Handy–Bessis bounds for a linear rotor in the potential −3 cos θ + 30 cos²θ, with M = 0

A linear rigid rotor at an angle θ to a field has H = J² + V, with V = −3 cos θ + 30 cos²θ, in units of its rotational constant. Its angular momentum about the field is M = 0, and J is not truncated. Bound the lowest level of this sector, E₀.

Bounds, including derived ones, are rounded outwards (lower ones down, upper ones up). Widths and widening factors come from the printed numbers.

Let z = cos θ, with a prime for d/dz. The lowest state has no node, so μₜ = ∫zᵗψ dz are the moments of a positive measure. For a test function h, (H − E)h = R with
  R = (z² − 1)h″ + 2zh′ + (30z² − 3z − E)h.
At E = E₀, ∫Rψ dz = 0. Taking h = zᵗ gives
  30μₜ₊₂ − 3μₜ₊₁ + [t(t + 1) − E]μₜ − t(t − 1)μₜ₋₂ = 0
With μ₀ = 1, in terms of E and μ₁,
  μ₂ = (E + 3μ₁)/30
  μ₃ = (E − 17μ₁ + 10Eμ₁)/300
  μ₄ = (600 − 57E + 10E² − 231μ₁ + 60Eμ₁)/9000
  μ₅ = (600 − 177E + 20E² + 19809μ₁ − 1310Eμ₁ + 100E²μ₁)/90000
  μ₆ = (−118200 + 52869E − 2510E² + 100E³ + 213627μ₁ − 18240Eμ₁ + 900E²μ₁)/2700000

Their Hankel matrix must be positive, also when weighted by 1 − z². For instance,
  μ₂ − μ₁² = (E + 3μ₁ − 30μ₁²)/30 ≥ 0
  μ₂μ₄ − μ₃² = (60E − 6E² + E³ + 180μ₁ − 30Eμ₁ + 3E²μ₁ − 156μ₁² + 120Eμ₁² − 30E²μ₁²)/27000 ≥ 0
Where that fails, some h has R > 0, which the integral above forbids at E₀. At E = 1.4,
  h = −z² + 1.3
  h′ = −2z
  h″ = −2
  R = −30z⁴ + 3z³ + 34.4z² − 3.9z + 0.18
R is positive for −1 < z < 1, with minimum 0.070 at z ≈ 0.0566. As h > 0 too, the local energy E + R/h exceeds E, and E₀ > 1.4 (Barta).
At E = 4.4,
  h = −z⁶ + 0.5z⁵ + 3z⁴ − 0.9z³ − 3.4z² + 0.43z + 1.53
  h′ = −6z⁵ + 2.5z⁴ + 12z³ − 2.7z² − 6.8z + 0.43
  h″ = −30z⁴ + 10z³ + 36z² − 5.4z − 6.8
  R = −30z⁸ + 18z⁷ + 50.9z⁶ − 23.2z⁵ − 22.5z⁴ + 6.26z³ + 3.17z² − 0.222z + 0.068
R is positive for −1 < z < 1, with minimum 0.036 at z ≈ 0.667. Also h > 0, so E₀ > 4.4.
At E = 6,
  h = −z⁴ + 0.3z³ + 1.9z² − 0.3z − 0.8
  h′ = −4z³ + 0.9z² + 3.8z − 0.3
  h″ = −12z² + 1.8z + 3.8
  R = −30z⁶ + 12z⁵ + 42.1z⁴ − 12.9z³ − 11.1z² + 1.8z + 1
R is positive for −1 < z < 1, with minimum 0.049 at z ≈ 0.495. Here h changes sign at z ≈ −0.702 and 0.868. Kept only where h < 0, so that hR < 0, the test function is a trial state of energy below E, so E₀ < 6.
At E = 4.7,
  h = z⁶ − 0.5z⁵ − 2.5z⁴ + 0.73z³ + 2.8z² − 0.365z − 1.203
  h′ = 6z⁵ − 2.5z⁴ − 10z³ + 2.19z² + 5.6z − 0.365
  h″ = 30z⁴ − 10z³ − 30z² + 4.38z + 5.6
  R = 30z⁸ − 18z⁷ − 36.2z⁶ + 16.75z⁵ + 13.56z⁴ − 4.021z³ − 1.355z² + 0.2145z + 0.0541
R is positive for −1 < z < 1, with minimum 0.0034 at z ≈ −0.207. Here h changes sign at z ≈ −0.867, so E₀ < 4.7.
The table has the best bounds found as more moments are used, each with an exactly checked h. Diagonalization guides the search for E. The interval's width is relative to the first excitation energy in this sector, E₁ − E₀ ≈ 9.68.

moments up to | matrix size | E₀ | width | seconds
z² | 2 | [−0.2, 33.2] | 3.5 | 0.03
z⁴ | 3 | [1.6, 10.4] | 0.91 | 0.03
z⁶ | 4 | [4.0, 5.8] | 0.19 | 0.04
z⁸ | 5 | [4.47, 4.69] | 0.023 | 0.04
z¹⁰ | 6 | [4.585, 4.606] | 0.0022 | 0.05
z¹² | 7 | [4.5933, 4.5948] | 1.5×10⁻⁴ | 0.05
z¹⁴ | 8 | [4.594086, 4.594164] | 8.1×10⁻⁶ | 0.06
z¹⁶ | 9 | [4.5941197, 4.5941230] | 3.4×10⁻⁷ | 0.07
z²⁰ | 11 | [4.59412142, 4.59412143] | 1.0×10⁻⁹ | 0.1

With moments up to z⁸: leaving out the matrix weighted by 1 − z² widens the interval to [4.0, 4.69], by a factor of 3.1.

E₀ is concave in the coefficient of z in V, with slope ⟨z⟩. The same method gives E₀ ≥ 4.5276738 at −4 and E₀ ≥ 4.6415669 at −2. The chords to E₀ ≤ 4.59412143 at −3 put ⟨z⟩ in [0.047, 0.067], and diagonalization gives 0.057.

Perturbation theory about the free rotor multiplies its lowest state by 1 + h₁ + h₂ + …, with
  h₁ = 1.5z − 5z²
  h₂ = (−90z + 89z² − 60z³ + 90z⁴)/12
Its partial sums, of the terms as rounded, compare with the best bounds on E₀ as follows.

order | energy term | sum | (sum − nearer bound)/(E₁ − E₀)
0 and 1 | 10 | 10.00 | 0.56
2 | −89/6 ≈ −14.83 | −4.83 | −0.97
3 | 1430/63 ≈ 22.70 | 17.87 | 1.4
4 | ≈ −28.17 | −10.30 | −1.5
5 | ≈ 29.89 | 19.59 | 1.5
6 | ≈ 40.48 | 60.07 | 5.7

Let E* be the lowest level for M = 1. With test functions (1 − z²)^(1/2) h,
  R = (z² − 1)h″ + 4zh′ + (30z² − 3z + 2 − E)h
  30μₜ₊₂ − 3μₜ₊₁ + [(t + 1)(t + 2) − E]μₜ − t(t − 1)μₜ₋₂ = 0
  μ₂ = (−2 + E + 3μ₁)/30
  μ₃ = (−2 + E − 57μ₁ + 10Eμ₁)/300
  μ₄ = (834 − 137E + 10E² − 531μ₁ + 60Eμ₁)/9000
At E = 5.4,
  h = z⁴ − 0.3z³ − 1.5z² + 0.2z + 0.86
  h′ = 4z³ − 0.9z² − 3z + 0.2
  h″ = 12z² − 1.8z − 3
  R = 30z⁶ − 12z⁵ − 19.5z⁴ + 6.12z³ + 3.3z² − 0.66z + 0.076
R is positive for −1 < z < 1, with minimum 0.046 at z ≈ 0.0871. Also h > 0, so E* > 5.4.
At E = 5.78,
  h = z⁶ − 0.5z⁵ − 2.7z⁴ + 0.89z³ + 3.54z² − 0.54z − 1.88
  h′ = 6z⁵ − 2.5z⁴ − 10.8z³ + 2.67z² + 7.08z − 0.54
  h″ = 30z⁴ − 10z³ − 32.4z² + 5.34z + 7.08
  R = 30z⁸ − 18z⁷ − 29.28z⁶ + 16.69z⁵ + 8.136z⁴ − 4.1642z³ − 0.3612z² + 0.1812z + 0.0264
R is positive for −1 < z < 1, with minimum 0.0074 at z ≈ −0.137. Here h changes sign at z ≈ −0.955, so E* < 5.78.
Moments up to z²⁰ put E* in [5.73513762, 5.73513763], and E* − E₀ in [1.14101619, 1.14101621].